A moment hierarchy for spins 1/2 on a gyroelongated triangular bicupola

All 18 sites have spin s = 1/2. H = Σ J Sᵢ·Sⱼ over 42 bonds:
J = 1 on the path 1–2–…–12, 1–6, 1–7, 1–8, 1–13, 2–8, 2–9, 2–13, 3–9, 3–10, 3–14, 4–10, 4–11, 4–14, 5–11, 5–12, 5–15, 6–12, 6–15, 7–12, 7–16, 8–16, 9–17, 10–17, 11–18, 12–18, 13–14, 13–15, 14–15, 16–17, 16–18, 17–18
It has 262,144 states and 6 site symmetries. Enclose its ground-state energy E₀.

Bounds are rounded outwards (lower ones down, upper ones up). Gaps and percentages come from the printed bounds.

Luttinger–Tisza. As a matrix, J + diag(μ) ⪰ 0 for μ = 2.98 on {1,3,5,8,10,12}, 2.05 on {2,4,6,7,9,11} and 2.43 on {13…18}. Then H + ½Σ μSᵢ² is a sum of squares, and E₀ ≥ −½Σ μ s(s+1) = −½(6×2.98×0.75 + 6×2.05×0.75 + 6×2.43×0.75) ≥ −16.7850. With s² instead, unentangled states have ⟨H⟩ ≥ −5.5950.

Or split H into solvable pieces and their symmetry images, and add up the minima. S(A) sums the spins on the sites A:
  0.5 S₁·S(6,7,8) ≥ −0.5×(1/2)×(3/2 + 1) = −0.625 [6 images]
  0.5 S(1,2,13)² ≥ 0.5×(1/2)×(3/2) = 0.375; likewise S(3,4,14)², S(5,6,15)², S(7,8,16)², S(9,10,17)² and S(11,12,18)²
  0.25 S(1,6,7)² ≥ 0.25×(1/2)×(3/2) = 0.1875; likewise S(2,3,9)², S(2,8,9)², S(4,5,11)², S(4,10,11)² and S(6,7,12)²
  0.5 S(13,14,15)² ≥ 0.5×(1/2)×(3/2) = 0.375; likewise S(16,17,18)²
Pairs in several pieces get their full J: 2×0.5 = 1 on 1–6, 1–7, 1–8, 2–9 (and pairs equivalent by symmetry). Subtract the squares' s(s+1) terms, 16.5×0.75 = 12.375. So E₀ ≥ −6×0.625 + 6×0.375 + 6×0.1875 + 2×0.375 − 12.375 = −12. Luttinger–Tisza's optimum would make 0.5 S(13,14,15)² ≈ 0.00, below its minimum.

Singlets on 1–13, 2–8, 3–14, 4–10, 5–15, 6–12, 7–16, 9–17, 11–18 give E₀ ≤ −9×0.75 = −6.75.

Matrix-product states of spin 0 keeping 10, 30, 100 and 126 multiplets (2 s) certify E₀ ≤ −9.1522, −9.3524, −9.3636 and −9.3636. From below, minimize ⟨H⟩ over moments that obey ⟨O†O⟩ ≥ 0 for O in a growing span of operators, and two commutator conditions that any ground state meets. Quadratics are Sᵢ·Sⱼ, Sᵢ×Sⱼ and the symmetric traceless tensors SᵢᵃSⱼᵇ. Gaps are relative to the best trial energy, −9.3636:
  the identity and the 18 spins, which is Luttinger–Tisza with the best μ (30 moments, <0.1 s): E₀ ≥ −16.7423, gap 79%
  + quadratics on the 42 bonds (399 moments, 0.2 s): E₀ ≥ −10.3454, gap 10%
  + quadratics on 108 pairs within distance 2 (1512 moments, 2 s): E₀ ≥ −10.0582, gap 7.4%
  + quadratics on all 153 pairs (1614 moments, 5 s): E₀ ≥ −9.9033, gap 5.8%
  + ⟨[H, Sᵢ·Sⱼ×Sₖ]⟩ = 0 (1614 moments, 6 s): E₀ ≥ −9.8830, gap 5.5%
  + ⟨[O†, [H, O]]⟩ ≥ 0 (1614 moments, 31 s): E₀ ≥ −9.7966, gap 4.6%
So −0.54426 ≤ E₀/18 ≤ −0.52020. Entanglement gains at least −5.595 + 9.3636 = 3.7686, and the enclosure's width, 0.433, is 11% of that.

The quadratics gain 6.839 in reaching −9.9033. That bound falls to −10.1005 (3% of the gain lost) without Sᵢ·Sⱼ, falls to −10.0777 (3% of the gain lost) without Sᵢ×Sⱼ and falls to −9.9436 (under 1% of the gain lost) without the tensors.

Uncertified mean ⟨Sᵢ·Sⱼ⟩ in the last relaxation (trial state in brackets), for 51 of the 153 pairs:
  distance 1: 0.015 (0.114) on 6 pairs like 1–2, −0.358 (−0.310) on 6 pairs like 1–6, −0.267 (−0.372) on 6 pairs like 1–7, −0.270 (−0.282) on 3 pairs like 1–8, −0.290 (−0.284) on 6 pairs like 1–13, 0.010 (0.125) on 3 pairs like 2–9, −0.386 (−0.450) on 6 pairs like 2–13
  distance 2: −0.033 (−0.061) on 6 pairs like 1–3
  distance 3: 0.002 (0.003) on 6 pairs like 1–4
  distance 4: 0.041 (0.034) on 3 pairs like 13–18
The pieces' gap of 28% arises as the trial state's unrounded correlations give 0.5 S₁·S(6,7,8) ≈ −0.48 against −0.625, 0.5 S(1,2,13)² ≈ 0.50 against 0.375, 0.25 S(1,6,7)² ≈ 0.28 against 0.1875 and 0.5 S(13,14,15)² ≈ 0.59 against 0.375.

With ⟨H⟩ at most the trial energy, quadratics and commutators certify that in any ground state ⟨Sᵢ·Sⱼ⟩, averaged over the 3 pairs like 2–9, is in [−0.444, 0.235], which leaves its sign open. Likewise S(S+1) ≤ 2.8, so the total spin is at most 1.